Bounds on ground-state correlations in the Hubbard model with correlated hopping on the diamond-decorated square lattice at n = 1

Spin-½ electrons move on an infinite two-dimensional lattice with sites A, B, C, D and E in each cell. Each cell's bonds, with the far end's cell offset in brackets, are A–B, A–C, A–D, A–E, B–A(1,0), C–A(1,0), D–A(0,1), E–A(0,1). Coordination numbers are 8 for A, and 2 for B, C, D and E.

  H = Σ_bonds [−t T_ij + κ(X_ij + X_ji)] + Σ_sites U d_i,

with T_ij = Σ_σ (c†_iσ c_jσ + h.c.), n_i = n_i↑ + n_i↓, d_i = n_i↑ n_i↓ and X_ij = Σ_σ (c†_iσ c_jσ + h.c.) n_i,−σ. Here t = 1, κ = 0.4 and U = 5. There is n = 1 electron per site, and e is the ground-state energy per site. What can be proved about ⟨d(A00)⟩ and ⟨n(B00)⟩ and about other local means, in any ground state averaged over the translations and point symmetries of H? Sites are named by position, so B10 is site B of cell (1,0).

Bounds and proved ranges are rounded outwards (lower ends down, upper ends up), and a tiny safety margin can shift even round values. Percentages and ratios come from the printed numbers.

Averaging also over spin rotations changes none of the means bounded here. The state's expectation values (moments) have the given density, and obey four more kinds of constraint. Minimizing and maximizing a mean over all symmetric moments that do so is a semidefinite program, whose dual certifies the range.

Positivity: ⟨O†O⟩ ≥ 0 for every O on one bond, and for all linear combinations of the following. Operators are taken from windows: those of radius 0 to 4, counted in bonds, around the site A00 hold 1, 9, 13, 37 and 45 sites. The largest supplies c_i; b_i. That of radius 1 supplies S_i; {n_i, n_i²}; c_i c_i; c†_i c_j; c_i c_j; ñ_i c_j; S_i c_j; c†_i c_j c_j; S_i S_j; S_i b_j. Here a pair i, j is a bond; ñ_i = n_i − 1; b_iσ = (2n_i,−σ − 1)c_iσ; S is the spin. Adjoints and all spin components are included. Positivity is also imposed for all O on the sites A00 B00 C00 A10. These involve 820 moments and give e ≥ −0.2652.

Energy: a ground state lies below every trial state. Uncorrelated sites, filled at random so as to minimize just the on-site terms, have energy 0. A Hartree–Fock state (local spins up to 0.47, a net spin of 0.30 per site) gives e ≤ −0.2153. Separate strips holding 7/8 of the bonds, in matrix-product states of bond dimension 120, give e ≤ −0.2097. So the moments' energy is held below −0.2153.

Stationarity: ⟨[H, O]⟩ = 0 for every number-conserving O. A search among O of low degree gave seven independent equations with no new moments, raising the bound to −0.2640.

Stability: the state is a ground state of H − μN for some chemical potential μ, so ⟨O†[H − μN, O]⟩ ≥ 0. This is imposed for linear combinations of one-site operators from the window of radius 1. Since μ is unknown, they have to conserve N. For Hermitian O it is the sum rule ⟨[O, [H, O]]⟩ ≥ 0, and with Y_ij = Σ_σ (c†_iσ c_jσ + h.c.)(n_i,−σ − n_j,−σ)²:
  O = d(A00) gives 3.2⟨X(A00,B00)⟩ − 1.6⟨X(B00,A00)⟩ + 1.6⟨Y(A00,B00)⟩ ≥ 0;
  O = n(A00) gives 8⟨T(A00,B00)⟩ − 3.2⟨X(A00,B00)⟩ − 3.2⟨X(B00,A00)⟩ ≥ 0.

The table has the proved ranges as constraints are added, and then as some are weakened again.
constraints | ⟨d(A00)⟩ | ⟨n(B00)⟩ | seconds
single bonds and energy | 0.000 to 0.628 | 0.8499 to 1.1863 | 0.1
positivity and energy | 0.008 to 0.244 | 0.9591 to 1.0536 | 22
+ stationarity | 0.045 to 0.202 | 0.9823 to 1.0310 | 20
+ stability | 0.045 to 0.202 | 0.9823 to 1.0310 | 20
no energy ceiling | 0.000 to 1.000 | 0.7499 to 1.2501 | 12
no energy ceiling and no stability | 0.000 to 1.000 | 0.7499 to 1.2501 | 12
For ⟨d(A00)⟩, stationarity narrows the range by 33%. With no ceiling it is 6.4 times as wide. For ⟨n(B00)⟩, stationarity narrows the range by 48%. With no ceiling it is 10 times as wide.

With all constraints, and P_ij = c†_i↑ c†_i↓ c_j↓ c_j↑ + h.c., the proved ranges are these, beside uncertified values.
mean | bonds apart | proved range | best trial state
⟨n(B00)⟩ | 0 | 0.9823 to 1.0310 | 1.0037
⟨n(A00)⟩ | 0 | 0.876 to 1.071 | 0.985
⟨d(A00)⟩ | 0 | 0.045 to 0.202 | 0.083
⟨d(B00)⟩ | 0 | 0.015 to 0.072 | 0.026
⟨T(A00,B00)⟩ | 1 | 0.365 to 0.584 | 0.419
⟨T(B00,D00)⟩ | 2 | −0.153 to 0.132 | 0.003
⟨T(B00,B10)⟩ | 2 | −0.518 to 0.505 | 0.003
⟨S(A00)·S(B00)⟩ | 1 | −0.287 to −0.038 | −0.206
⟨S(B00)·S(C10)⟩ | 2 | −0.637 to 0.250 | 0.226
⟨S(B00)·S(D00)⟩ | 2 | −0.415 to 0.250 | 0.226
⟨n(A00) n(B00)⟩ | 1 | 0.863 to 1.032 | 0.967
⟨n(B00) n(D00)⟩ | 2 | 0.950 to 1.105 | 1.007
⟨n(B00) n(C00)⟩ | 2 | 0.959 to 1.098 | 1.006
⟨n(B00) n(B10)⟩ | 2 | 0.934 to 1.131 | 1.007
⟨P(A00,B00)⟩ | 1 | 0.003 to 0.046 | 0.022

The sign of the spin correlation is antiferromagnetic for ⟨S(A00)·S(B00)⟩, and left open for ⟨S(B00)·S(C10)⟩ and ⟨S(B00)·S(D00)⟩. The energy itself is known to 23% of the 0.2153 gained over the uncorrelated sites: −0.2640 ≤ e ≤ −0.2153.